The ground-state spin of spins 1 and 2 on a square gyrobicupola

Sites 1…8 have spin s = 2; sites 9…16 have spin s = 1. H = Σ J Sᵢ·Sⱼ over 32 bonds:
J = 4 on 1–2, 1–8, 2–3, 3–4, 4–5, 5–6, 6–7, 7–8
J = 2 on 1–9, 1–16, 2–9, 2–13, 3–10, 3–13, 4–10, 4–14, 5–11, 5–14, 6–11, 6–15, 7–12, 7–15, 8–12, 8–16
J = −1 on 9–10, 9–12, 10–11, 11–12, 13–14, 13–16, 14–15, 15–16
Without diagonalizing, which total spin from 0 to 24 has the least energy E(S)? M is the total Sᶻ.

Bounds are rounded outwards (lower ones down, upper ones up). Differences and the percentage come from the printed bounds.

Lieb–Mattis fails on the loop 1–2–9–1, with its 3 antiferromagnetic bonds. A best collinear state turns 2, 4, 6, 8 down and frustrates 1–9, 1–16, 3–10, 3–13, 5–11, 5–14, 7–12, 7–15, for an energy −200 + 2×32 = −136 and |M| = 8. Others tie with it at |M| = 0.

S(A) sums the spins on the sites A, and a ⊗ b → c gives the sizes of two spins and of their sum. In a coupled state Sᵢ acts as gᵢS(A) (projection theorem), with g = 1 at first. Joining A to B adds the energy K times the product S(A)·S(B), where K = Σ J gᵢgⱼ over the bonds between them:
  Align S(1,7) to 4: g = 1/2.
  Align S(4,6) to 4: g = 1/2.
  Align S(9,10,13,14,15,16) to 6: g = 1/6, inner bonds −5×1×1 = −5.
  Align S(11,12) to 2: g = 1/2, inner bonds −1×1 = −1.
  S(4,6) with S₅, 4 ⊗ 2 → 2: product (6 − 20 − 6)/2 = −10, K = 2×4×(1/2) = 4, energy −40; g scales by (20 − 10)/6 = 5/3 and −2/3.
  S(1,7) with S₈, 4 ⊗ 2 → 2: product (6 − 20 − 6)/2 = −10, K = 2×4×(1/2) = 4, energy −40; g scales by (20 − 10)/6 = 5/3 and −2/3.
  S(1,7,8) with S₃, 2 ⊗ 2 → 4: product (20 − 6 − 6)/2 = 4, K = 0, energy 0; g scales by 1/2 and 1/2.
  S₂ with S(4,5,6), 2 ⊗ 2 → 4: product (20 − 6 − 6)/2 = 4, K = 0, energy 0; g scales by 1/2 and 1/2.
  S(1,3,7,8) with S(2,4,5,6), 4 ⊗ 4 → 1: product (2 − 20 − 20)/2 = −19, K = 2×4×(5/12)×(1/2) + 4×(1/2)×(1/2) + 4×(5/12)×(5/12) = 121/36, energy −2299/36; g scales by 1/2 and 1/2.
  S(1…8) with S(9,10,13,14,15,16), 1 ⊗ 6 → 5: product (30 − 2 − 42)/2 = −7, K = 6×2×(1/6)×(5/24) + 4×2×(1/6)×(1/4) + 2×2×(−1/6)×(1/6) = 23/36, energy −161/36; g scales by (2 − 7)/30 = −1/6 and 7/6.
  S(1…10,13,14,15,16) with S(11,12), 5 ⊗ 2 → 7: product (56 − 30 − 6)/2 = 10, K = 2×2×(1/36)×(1/2) + 2×2×(−5/144)×(1/2) − 2×1×(7/36)×(1/2) = −5/24, energy −25/12.
So min E ≤ −5 − 1 − 2×40 − 2299/36 − 161/36 − 25/12 = −1877/12, with S = 7. A matrix-product state certifies E(6) ≤ −166.08. Any sector with a lower bound above that is out.

Split H − 8M into solvable pieces and their symmetry images, whose minima add up to a lower bound. M′ is a piece's own M:
  −S₉·S₁₀ is least at 1 ⊗ 1 → 2: −1; likewise S₉·S₁₂, S₁₀·S₁₁, S₁₁·S₁₂, S₁₃·S₁₄, S₁₃·S₁₆, S₁₄·S₁₅ and S₁₅·S₁₆
  S₁·S(2,8) is least at 2 ⊗ 4 → 2: −10 [8 images]
  S(1,2,9)² − 4M′ is least at spin 1: 2 − 4×1 = −2 [8 images]
Bonds in several pieces get their full J: 2 + 2×1 = 4 on 1–2 (and bonds equivalent by symmetry). The pieces' fields total 2×4 = 8 on 1…8; 4 on 9…16. The field missing on single spins costs at most 8×4×1 = 32. Subtract the squares' s(s+1) terms, 112. The sum is −8×1 − 8×10 − 8×2 − 32 − 112 = −248, so at M = S, E(S) ≥ −248 + 8S. That reaches −166.08 at S ≈ 10.24, and excludes S ≥ 11.

A moment bound minimizes ⟨H⟩ requiring only ⟨O†O⟩ ≥ 0 for spin polynomials O of a given degree (at degree 3, scalars and vectors on connected sites), and that S² acts as S(S+1) in the moments used. Optimality adds two facts about a sector's lowest state: ⟨[H, Sᵢ·Sⱼ×Sₖ]⟩ = 0, and ⟨[O, [H, O]]⟩ ≥ 0 for O = Σ c Sᵢ·Sⱼ. Certified bounds on E(S) (costs are for S = 6), with a dash where one wasn't run:
S | multiplets | degree 1 (12 moments, <0.1 s) ≥ | degree 2 (518, 1 s) ≥ | + optimality (518, 3 s) ≥ | + degree 3 (3304, 37 s) ≥ | trial ≤
0 | 4,807,061 | −208.01 | −165.42 | – | – | –
1 | 1.4×10⁷ | −208.26 | −165.60 | – | – | –
2 | 2.1×10⁷ | −208.76 | −165.90 | – | – | –
3 | 2.6×10⁷ | −209.51 | −166.40 | −166.09 | −165.02 | –
4 | 2.8×10⁷ | −210.51 | −167.12 | −166.79 | −165.57 | –
5 | 2.8×10⁷ | −211.76 | −168.07 | −167.67 | −166.23 | −165.18
6 | 2.5×10⁷ | −213.26 | −168.79 | −168.31 | −166.84 | −166.08
7 | 2.1×10⁷ | −215.01 | −167.81 | −167.42 | −166.21 | −165.65
8 | 1.7×10⁷ | −216.01 | −164.65 | – | – | –
9 | 1.2×10⁷ | −215.00 | −158.32 | – | – | –
10 | 8,641,760 | −211.99 | −149.91 | – | – | –
The spins not listed are already excluded.

Degree 1 removes none; degree 2 removes S = 0, 1, 2, 8, 9 and 10; optimality removes none; degree 3 removes S = 3 and 4. E(6) is enclosed to 0.76 (0.46% of 166.08). The bounds don't decide among S = 5, 6 and 7. The trial energy for S = 7 is 0.43 above that for 6, and E(7) is enclosed to 0.56. The collinear 0 and 8 are ruled out.

Uncertified mean ⟨Sᶻᵢ⟩ at M = S = 6 in the last relaxation (trial state in brackets): −0.19 (−0.20) on {1…8}, 0.94 (0.95) on {9…16}.